Diamagnetism and the Landau bound combined

(a) A particle in the plane has H = Π² + V, where Π = p − A and ħ = 2m = 1. The field curl A is B = 2, and V = 2r⁴ − 3r². Enclose its lowest energy E₀ over all angular momenta.
(b) As in (a), with B = 4.

Bounds are rounded outwards (lower ones down, upper ones up). Gaps and percentages come from the rounded numbers as printed.

(a) As [Π₁, Π₂] = iB, Π² − B is a square. By the diamagnetic inequality also Π² ≥ div W − W² for any radial field W, with div W = W′ + W/r. Mixing them in shares θ and 1 − θ gives H ≥ U = V + θB + (1 − θ)(div W − W²).

θ = 1 has U = 2r⁴ − 3r² + 2, and
  U − 7/8 = 2r⁴ − 3r² + 9/8 = 2(r² − 3/4)² ≥ 0
so E₀ ≥ 7/8 > 0.87.

θ = 0 with W = 13r²/12 + 5/48 has
  U = 2r⁴ − 3r² + (−169r⁴/144 − 65r²/288 + 13r/4 − 25/2304 + 5/(48r)) = 119r⁴/144 − 929r²/288 + 13r/4 − 25/2304 + 5/(48r)
  r(U − 15/16) = 119r⁵/144 − 929r³/288 + 13r²/4 − 2185r/2304 + 5/48 = (r − 1)²[(r − 1/4)²(119r/144 + 5/3) + 115r²/288 + 9r/256] + 5r/768 ≥ 0
so E₀ ≥ 15/16 > 0.93.

θ = 3/4 with W = 2r² − r/2 has
  U = 2r⁴ − 3r² + (3/4)·2 + (1/4)(−4r⁴ + 2r³ − r²/4 + 6r − 1) = r⁴ + r³/2 − 49r²/16 + 3r/2 + 5/4
  U − 9/8 = r⁴ + r³/2 − 49r²/16 + 3r/2 + 1/8 = r(r − 7/8)²(r + 9/4) + (7/64)(r − 57/56)² + 335/28672 ≥ 0
so E₀ ≥ 9/8 > 1.12.

Upper bound. Take A azimuthal, of size r. Radial states see the potential 2r⁴ − 2r². Take ψ = (1 + r²)φ with φ = e^(−5r²/4), so that ψ′/φ = −5r³/2 − r/2. Averaging over the normalized φ², ⟨rⁿ⁺²⟩/⟨rⁿ⟩ = (n + 2)/5, so ⟨r²⟩ = 2/5, ⟨r⁴⟩ = 8/25, ⟨r⁶⟩ = 48/125 and ⟨r⁸⟩ = 384/625. Then
  norm = ⟨r⁴ + 2r² + 1⟩ = 8/25 + 4/5 + 1 = 53/25
  kinetic = ⟨25r⁶/4 + 5r⁴/2 + r²/4⟩ = 12/5 + 4/5 + 1/10 = 33/10
  potential = ⟨2r⁸ + 2r⁶ − 2r⁴ − 2r²⟩ = 768/625 + 96/125 − 16/25 − 4/5 = 348/625
and E₀ ≤ (33/10 + 348/625)/(53/25) = 4821/2650 < 1.82.

So 1.12 ≤ E₀ ≤ 1.82, a gap of 31% of ⟨Π²⟩ (2.27). Numerically (uncertified) E₀ ≈ 1.804. On the same scale the lower bounds 0.87, 0.93 and 1.12 miss it by 41%, 39% and 30%, and the upper by 0.70%.

(b) θ = 1 has U = 2r⁴ − 3r² + 4, and
  U − 23/8 = 2r⁴ − 3r² + 9/8 = 2(r² − 3/4)² ≥ 0
so E₀ ≥ 23/8 > 2.87.

θ = 0 with W = r² + 1/5 has
  U = 2r⁴ − 3r² + (−r⁴ − 2r²/5 + 3r − 1/25 + 1/(5r)) = r⁴ − 17r²/5 + 3r − 1/25 + 1/(5r)
  r(U − 3/4) = r⁵ − 17r³/5 + 3r² − 79r/100 + 1/5 = (r − 1)²[(1/5)(r − 1)² + r³ + 9r²/5] + r/100 ≥ 0
so E₀ ≥ 3/4 = 0.75.

θ = 9/10 with W = 4r² − 2r has
  U = 2r⁴ − 3r² + (9/10)·4 + (1/10)(−16r⁴ + 16r³ − 4r² + 12r − 4) = 2r⁴/5 + 8r³/5 − 17r²/5 + 6r/5 + 16/5
  U − 59/20 = 2r⁴/5 + 8r³/5 − 17r²/5 + 6r/5 + 1/4 = (r − 7/8)²(2r²/5 + 23r/10 + 1679/5280) + (1/1320)(r − 47/16)² ≥ 0
so E₀ ≥ 59/20 = 2.95.

Upper bound. Take A azimuthal, of size 2r. Radial states see the potential 2r⁴ + r². The state ψ = e^(−ar²/2) has ⟨rⁿ⁺²⟩/⟨rⁿ⟩ = (n + 2)/(2a), and kinetic energy a. So ⟨H⟩ = a + 4/a² + 1/a, which has a minimum near a = 2.17, and a = 7/3 gives E₀ ≤ 7/3 + 36/49 + 3/7 = 514/147 < 3.50.

So 2.95 ≤ E₀ ≤ 3.50, a gap of 14% of ⟨Π²⟩ (4.03). Numerically (uncertified) E₀ ≈ 3.448. On the same scale the lower bounds 2.87, 0.75 and 2.95 miss it by 14%, 67% and 12%, and the upper by 1.3%.